18 + 8 unequal charges on the sphere S² with the logarithmic repulsion −ln r

26 classical particles lie on the unit sphere in ℝ³: 18 of kind A with charge q = 1 and 8 of kind B with charge q = 2. A pair at chord distance r has the energy qq′ times −ln r. Enclose the lowest total energy E₀.

Bounds are rounded outwards (lower ones down, upper ones up). Unless stated otherwise, gaps come from the printed bounds.

With t = x·y = 1 − r²/2, two unit charges have f(t) = −½ ln(2 − 2t). The zonal polynomials of S² are P₁ = t, P₂ = (3t² − 1)/2, P₃ = (5t³ − 3t)/2, P₄ = (35t⁴ − 30t² + 3)/8, … By the addition theorem, Σ_ij z_i z_j P_k(t_ij) ≥ 0 for any weights z.

First take z = q. Then any h = Σ c_k P_k ≤ f with c₁, c₂, … ≥ 0 gives E₀ ≥ [1156c₀ − 50h(1)]/2, as Σq = 34 and Σq² = 50. That is the Delsarte–Yudin problem for M = 578/25 ≈ 23.12 equal particles. If their low multipoles vanished, a particle's partners would have Σ t^j = M⟨t^j⟩ − 1, with the uniform average ⟨t^j⟩, that is −1, 6.7067, −1, 3.624, −1, 2.3029, … The best h of degree m touches f at the nodes t of their Gauss or Radau rule, with weights w, and proves 25 Σ w f. The table skips some m, and uses the unrounded t and w.
m | t (w) | f(t) | lower bound
1 | −0.045 (22.12) | −0.3687 | −203.9
2 | −1 (5.49), 0.270 (16.63) | −0.6931, −0.1891 | −173.8
3 | −0.601 (10.92), 0.497 (11.2) | −0.5819, −0.003471 | −159.80
4 | −1 (2.4), −0.336 (11.11), 0.596 (8.61) | −0.6931, −0.4913, 0.1061 | −155.19
5 | −0.794 (5.88), −0.081 (9.54), 0.662 (6.7) | −0.6387, −0.3854, 0.1961 | −152.95
7 | −0.898 (3.01), −0.487 (6.26), 0.123 (7.37), 0.700 (5.49) | −0.6669, −0.5449, −0.2811, 0.2557 | −152.093

A single h touches f at the same t for all pairs, whatever their charges. Instead give pairs of the kinds a and b their own h_ab = c_ab + Σ G_k[a, b] P_k ≤ f. If the matrices G_k are positive semidefinite, each multipole term T_k = ½ Σ_ij q_i q_j G_k[a_i, a_j] P_k(t_ij) is nonnegative, and E is a constant plus Σ_pairs qq′(f − h_ab) + Σ T_k. A certificate of degree 4, checked in interval arithmetic, is
h_AA = −0.2304 + 0.6622 P₁ + 0.2827 P₂ + 0.1328 P₃ + 0.0495 P₄
h_AB = −0.23243 + 0.6491 P₁ + 0.2663 P₂ + 0.1146 P₃ + 0.0366 P₄
h_BB = −0.23565 + 0.6363 P₁ + 0.2509 P₂ + 0.0992 P₃ + 0.0271 P₄
The G_k pass an exact positivity test, with determinants 2.7×10⁻⁵, 1.4×10⁻⁵, 4.1×10⁻⁵, 1.9×10⁻⁶. The constant is qq′c_ab for each pair, less ½q² Σ_k G_k[a, a] for each particle:
E₀ ≥ 153 × (−0.2304) + 288 × (−0.23243) + 112 × (−0.23565) − 9 × 1.1272 − 16 × 1.0135 = −154.94464.

Semidefinite programs give the best certificates. The middle columns are the dual optimum's nearest shell with at least 0.05 partners, as t (partners), and are uncertified.
degree | A around A | A around B | B around B | lower bound | seconds
1 | −0.016 (17) | −0.047 (18) | −0.08 (7) | −203.9 | 0.06
2 | 0.311 (13.29) | 0.267 (12.92) | 0.22 (5.6) | −173.7 | 0.1
4 | 0.652 (7.65) | 0.587 (5.6) | 0.519 (3.69) | −154.94 | 0.1
6 | 0.767 (4.71) | 0.674 (3.97) | 0.578 (2.9) | −151.800 | 0.2
9 | 0.792 (3.24) | 0.699 (4.65) | 0.583 (1.86) | −151.3888 | 0.4
15 | 0.795 (2.95) | 0.7 (4.98) | 0.592 (1.44) | −151.3606 | 0.6
24 | 0.795 (2.81) | 0.7 (5.22) | 0.592 (1.25) | −151.3604 | 0.99

The best of 800 numerical descents (point group C2) has its nearest pairs in these ranges (up to four in a row).
pairs | t (partners) | energy of all such pairs
A around A | 0.83 to 0.72 (3), 0.51 (0.11), 0.43 to 0.22 (3.78), 0.1 to −0.05 (2.89) | −36.9536
A around B | 0.73 to 0.66 (4.75), 0.32 to 0.06 (3.75), −0.03 (0.25), −0.1 to −0.52 (4.75) | −78.8449
B around B | 0.62 to 0.57 (1.75), 0.1 to 0.03 (2), −0.03 (0.5), −0.16 (0.25) | −35.5102
So −151.3604 ≤ E₀ ≤ −151.3087. Relative to the correlation energy (the 44.50 saved over random positions), the gap is 1.8% with a single h of degree 7, and with matrices 118% at degree 1, 50% at 2, 8.2% at 4, 1.1% at 6, 0.18% at 9, 0.12% at 15 and 0.12% at 24.

From unrounded values, the last gap comes from f − h on AA pairs (20%), T₇ (18%), f − h on AB pairs (17%), T₄ (7%) and other terms, each no larger (38% in all). In the degree-24 certificate, the top eigenvectors of G₁, G₂, …, times the charges, weight a B 1.94, 1.82, 1.64, 1.39, 1.08, 0.68, 0.18 times as much as an A, against the charge ratio 2.